Spectral gap of a quantum tree with 14 vertices and 13 wires

The wires are EK, FG, IN of length 1; AB, AD, DE, GM of length 2; AC, DF, GI of length 3; EH, FL, IJ of length 4. The Hamiltonian is −d²/dx², with ψ continuous and outgoing slopes that add up to zero at each vertex, so λ₁ = 0. Bound the gap λ₂. Then enclose the next levels.

Bounds are rounded outwards (lower ones down, upper ones up). Percentages and ratios come from the printed bounds.

Cutting any wire disconnects the graph, so rearrangement compares it only with an interval of the same length 32 (Nicaise): λ₂ ≥ π²/1024 ≥ 0.00963.

From above, take ψ linear on each wire, with A = −7, B = −7, C = −8, D = −5, E = −7, F = 3, G = 5, H = −9, I = 10, J = 12, K = −7, L = 3, M = 5, N = 10.

wire | ℓ | ∫ψ′² | ∫ψ | ∫ψ²
AB | 2 | 0 | −14 | 98
AC | 3 | 1/3 | −45/2 | 169
AD | 2 | 2 | −12 | 218/3
DE | 2 | 2 | −12 | 218/3
DF | 3 | 64/3 | −3 | 19
EH | 4 | 1 | −32 | 772/3
EK | 1 | 0 | −7 | 49
FG | 1 | 4 | 4 | 49/3
FL | 4 | 0 | 12 | 36
GI | 3 | 25/3 | 45/2 | 175
GM | 2 | 0 | 10 | 50
IJ | 4 | 1 | 44 | 1456/3
IN | 1 | 0 | 10 | 100
all | 32 | 40 | 0 | 4801/3

Its mean is zero, so λ₂ ≤ 40/(4801/3) = 120/4801 ≤ 0.02500.

On all such functions, ∫ψ′² − 0.024∫ψ² has the diagonal (1.277, 0.484, 0.3093, 1.277, 1.694, 1.519, 1.785, 0.218, 1.519, 0.218, 0.992, 0.218, 0.484, 0.992) and the off-diagonals −1.004 for ℓ = 1, −0.508 for ℓ = 2, −0.3453 for ℓ = 3 and −0.266 for ℓ = 4. Of its pivots 1.28, 0.282, 0.149, 0.558, 1.23, 1.23, 0.963, 0.154, 1.39, 0.167, −0.322, 0.174, 0.260, 0.012, one is negative, so these functions' gap exceeds 0.024. The rest of a general ψ vanishes at the vertices, adds its energy without a cross term, and costs at least π²/16. By Cauchy–Schwarz, 1/λ₂ ≤ 1/0.024 + 16/π², so λ₂ ≥ 0.02310. Dividing the wires into equal elements, the same two arguments give:

length | nodes | lower | upper | width/upper | time
1 | 33 | 0.024211 | 0.024272 | 0.25% | 3 ms
1/2 | 65 | 0.024219 | 0.024235 | 0.066% | 5 ms
1/4 | 129 | 0.0242218 | 0.0242256 | 0.016% | 20 ms
1/8 | 257 | 0.02422228 | 0.02422324 | 0.0040% | 60 ms

On a wire of length ℓ, a solution of energy k² is fixed by its end values, which allows an exact count. The number of levels below k² is Σ⌊kℓ/π⌋ plus the number of negative Gaussian pivots of the vertex matrix with diagonal Σ cot kℓ and off-diagonals −1/sin kℓ.

Here every kℓ is below π, so only the pivots count.

k | pivots, A to N | count
0.15563 | 8.20, 1.81, 0.949, 3.53, 7.85, 7.81, 6.14, 0.971, 8.93, 1.06, −2.29, 1.10, 1.63, 0.00019 | 1
0.15564 | 8.20, 1.81, 0.949, 3.53, 7.85, 7.81, 6.14, 0.971, 8.93, 1.06, −2.29, 1.10, 1.63, −0.00014 | 2

The count alone gives 0.0242206 ≤ λ₂ ≤ 0.0242239, and its lower bound is 2.5 times the first one. The elements' best lower and upper bounds are sharper, so in all 0.02422228 ≤ λ₂ ≤ 0.02422324.

The same count encloses the next levels, here beside Friedlander's lower bound (nπ/64)² and the levels ((n − 1)π/32)² of an interval, which are no bound in general.

n | Friedlander | interval | lower | upper
3 | 0.0216 | 0.0386 | 0.06731 | 0.06732
4 | 0.0385 | 0.0867 | 0.07457 | 0.07459
5 | 0.0602 | 0.154 | 0.1990 | 0.1992
6 | 0.0867 | 0.241 | 0.2861 | 0.2862
7 | 0.118 | 0.347 | 0.3938 | 0.3940
8 | 0.154 | 0.472 | 0.4082 | 0.4083
9 | 0.195 | 0.617 | 0.5298 | 0.5299
10 | 0.240 | 0.781 | 0.8269 | 0.8270
11 | 0.291 | 0.964 | 1.074 | 1.075
12 | 0.346 | 1.17 | 1.281 | 1.283